Bounds on the magnetization curve of the spin-1/2 Heisenberg antiferromagnet on a modulated square-octagon lattice, J = (1/2, 1, 1/3, 1/2)

Spins 1/2 sit on an infinite square-octagon lattice with a periodic pattern of couplings. Its 2D cell has four sites (A1, A2, B1, B2), and B1(0,−1) is B1 shifted by (0,−1) cells. Each cell's six bonds form four symmetry classes:
class 1, J₁ = 1/2: A1–A2 (making dimers)
class 2, J₂ = 1: A1–B2, A2–B1 (making dimers)
class 3, J₃ = 1/3: B1–B2 (making dimers)
class 4, J₄ = 1/2: A1–B1(0,−1), A2–B2(−1,0) (making dimers)
H = Σ J Sᵢ·Sⱼ − h Σ Sᶻᵢ counts each bond once, with ħ = 1. Bound the ground-state energy per site e at every h ≥ 0, and the field h* at which all spins become polarized.

Decimal bounds and ranges are rounded outwards (lower ends down, upper ends up). Gaps come from the rounded bounds.

Let c₁, c₂, c₃, c₄ be the mean of ⟨S·S⟩ over each class, and m that of ⟨Sᶻ⟩, which by site letter is m = (1/2)m(A) + (1/2)m(B). Then e = (1/8)c₁ + (1/2)c₂ + (1/12)c₃ + (1/4)c₄ − hm. A piece with total spin T has Tᶻ ≤ T, so any rising line under its levels, plotted against T, is an operator inequality in Tᶻ. Averaged over the piece's symmetry copies, it holds for these means in any state. S₁, S₂, … are a piece's spins as listed, and a sum of spins shares its letter with its quantum number.

The bond A1–A2 has levels −3/4, 1/4 at T = 0, 1, so c₁ ≥ max[−3/4, 2m(A) − 3/4].
The bond A1–B2 likewise gives c₂ ≥ max[−3/4, m(A) + m(B) − 3/4].
The bond B1–B2 likewise gives c₃ ≥ max[−3/4, 2m(B) − 3/4].
The bond A1–B1(0,−1) likewise gives c₄ ≥ max[−3/4, m(A) + m(B) − 3/4].
(a) On the three-arm star {A1, A2, B2, B1(0,−1)}, K = S₂+S₃+S₄ and T = S₁+K give S₁·K = (1/2)T(T+1) − (1/2)K(K+1) − 3/8. Its lowest level for each T is −3/4, −5/4, 3/4 at T = 0, 1, 2, and Tᶻ averages to 2m(A) + 2m(B). So
  c₁ + c₂ + c₄ ≥ max[−5/4, 4m(A) + 4m(B) − 13/4].
(b) The three-arm star {B1, A2, B2, A1(0,1)} has the levels of (a), and Tᶻ averages to 2m(A) + 2m(B). So
  c₂ + c₃ + c₄ ≥ max[−5/4, 4m(A) + 4m(B) − 13/4].
(c) On the two-arm star {A1, B2, B1(0,−1)}, K = S₂+S₃ and T = S₁+K give S₁·K = (1/2)T(T+1) − (1/2)K(K+1) − 3/8. Its lowest level for each T is −1, 1/2 at T = 1/2, 3/2, and Tᶻ averages to m(A) + 2m(B). So
  c₂ + c₄ ≥ max[−1, (3/2)m(A) + 3m(B) − 7/4].
(d) On the square {A1, B1, A2, B2} (opposite corners first), K = S₁+S₂, L = S₃+S₄ and T = K+L give K·L = (1/2)T(T+1) − (1/2)L(L+1) − (1/2)K(K+1). Its lowest level for each T is −2, −1, 1 at T = 0, 1, 2, and Tᶻ averages to 2m(A) + 2m(B). So
  c₁ + 2c₂ + c₃ ≥ max[−2, 2m(A) + 2m(B) − 2, 4m(A) + 4m(B) − 3].

Minimizing e under these, with c₁ ≤ 1/4, c₂ ≤ 1/4, c₃ ≤ 1/4, c₄ ≤ 1/4, |m(A)| ≤ 1/2 and |m(B)| ≤ 1/2, gives a broken line:
h | optimal c₁, c₂, c₃, c₄ | optimal m(A), m(B) | e ≥
0 to 1/2 | −1/4, −3/4, −1/4, −1/4 | 1/4, −1/4 | −47/96
1/2 to 4/3 | −1/4, −1/2, −1/4, −1/2 | 0, 1/4 | −41/96 − (1/8)h
4/3 to 29/18 | −11/20, −7/20, 1/20, −7/20 | 1/10, 3/10 | −157/480 − (1/5)h
29/18 to 35/18 | −5/12, −1/4, −1/12, −1/4 | 1/6, 1/3 | −71/288 − (1/4)h
above 35/18 | 1/4, 1/4, 1/4, 1/4 | 1/2, 1/2 | 23/96 − (1/2)h
As e is concave in h, and its slope is at least −1/2, only the corners need proof, each by a positive combination of the inequalities:
  h = 0: e = (1/4)c₂ + (1/8)(c₁ + c₂ + c₄) + (1/12)(c₂ + c₃ + c₄) + (1/24)(c₂ + c₄) ≥ −3/16 − 5/32 − 5/48 − 1/24 = −47/96
  h = 1/2: e = (1/4)(c₂ − m(A) − m(B)) + (1/8)(c₁ + c₂ + c₄) + (1/12)(c₂ + c₃ + c₄) + (1/24)(c₂ + c₄) ≥ −3/16 − 5/32 − 5/48 − 1/24 = −47/96
  h = 4/3: e = (7/24)(c₂ − m(A) − m(B)) + (5/24)(c₄ − m(A) − m(B)) + (1/24)(c₁ + c₂ + c₄) + (1/12)(c₁ + 2c₂ + c₃ − 2m(A) − 2m(B)) ≥ −7/32 − 5/32 − 5/96 − 1/6 = −19/32
  h = 29/18: e = (1/24)(c₁ − 2m(A)) + (5/18)(c₂ − m(A) − m(B)) + (7/36)(c₄ − m(A) − m(B)) + (1/36)(2c₂ + 2c₄ − 3m(A) − 6m(B)) + (1/12)(c₁ + 2c₂ + c₃ − 2m(A) − 2m(B)) ≥ −1/32 − 5/24 − 7/48 − 7/72 − 1/6 = −187/288
  h = 35/18: e = (1/8)(c₁ − 2m(A)) + (4/9)(c₂ − m(A) − m(B)) + (1/12)(c₃ − 2m(B)) + (7/36)(c₄ − m(A) − m(B)) + (1/36)(2c₂ + 2c₄ − 3m(A) − 6m(B)) ≥ −3/32 − 1/3 − 1/16 − 7/48 − 7/72 = −211/288

Trial states give upper bounds. In the cone state the spins have azimuth 0° at A1, 180° at A2, 0° at B1, 180° at B2, advancing by 180° and 180° per cell along the axes, and one polar angle θ. So e ≤ −(23/96) sin²θ + (23/96) cos²θ − (1/2)h cos θ, which is least at cos θ = (12/23)h, up to 1.
State 1 has each class-2 bond at its lowest level with T = Tᶻ = 0: c₁ = 0, c₂ = −3/4, c₃ = 0, c₄ = 0 and m = 0, so e ≤ −3/8.
State 2 has all spins up: c₁ = 1/4, c₂ = 1/4, c₃ = 1/4, c₄ = 1/4 and m = 1/2, so e ≤ 23/96 − (1/2)h.

The pieces are added one at a time below. Gaps are relative to 0.375, the size of the trial energy at h = 0. The last column is what the inequalities allow once e is at most the trial energy, before that is rounded.
h | e ≥ from bonds | with (a) | with (b) | with (c) | with (d) | e ≤ | gap | m over its saturated value
0 | −0.719 | −0.594 | −0.511 | −0.490 | −0.490 | −0.375 (state 1) | 31% | ≤ 0.33
0.5 | −0.719 | −0.594 | −0.511 | −0.490 | −0.490 | −0.375 (state 1) | 31% | ≤ 0.50
1 | −0.719 | −0.594 | −0.566 | −0.566 | −0.553 | −0.375 (state 1) | 47% | ≤ 0.76
1.5 | −0.719 | −0.657 | −0.650 | −0.650 | −0.628 | −0.533 (cone) | 25% | 0.08 to 0.90

Above h = 35/18 the lower bound equals the polarized state's energy, so h* ≤ 35/18. The cone is lower than that state up to h = 23/12. Small tilts εu, with u = −7, 7, −6, 6 on A1, A2, B1, B2 and reversed with each step along the first or second axis, do better. As Σ(uᵢ − uⱼ)² is 196, 338, 144 and 338 by class, they change a cell's energy by ε²/2 times hΣSᵢuᵢ² − ΣJSᵢSⱼ(uᵢ − uⱼ)² = 85h − 653/4, which is negative for h < 653/340. So 1.920 ≤ h* ≤ 1.945.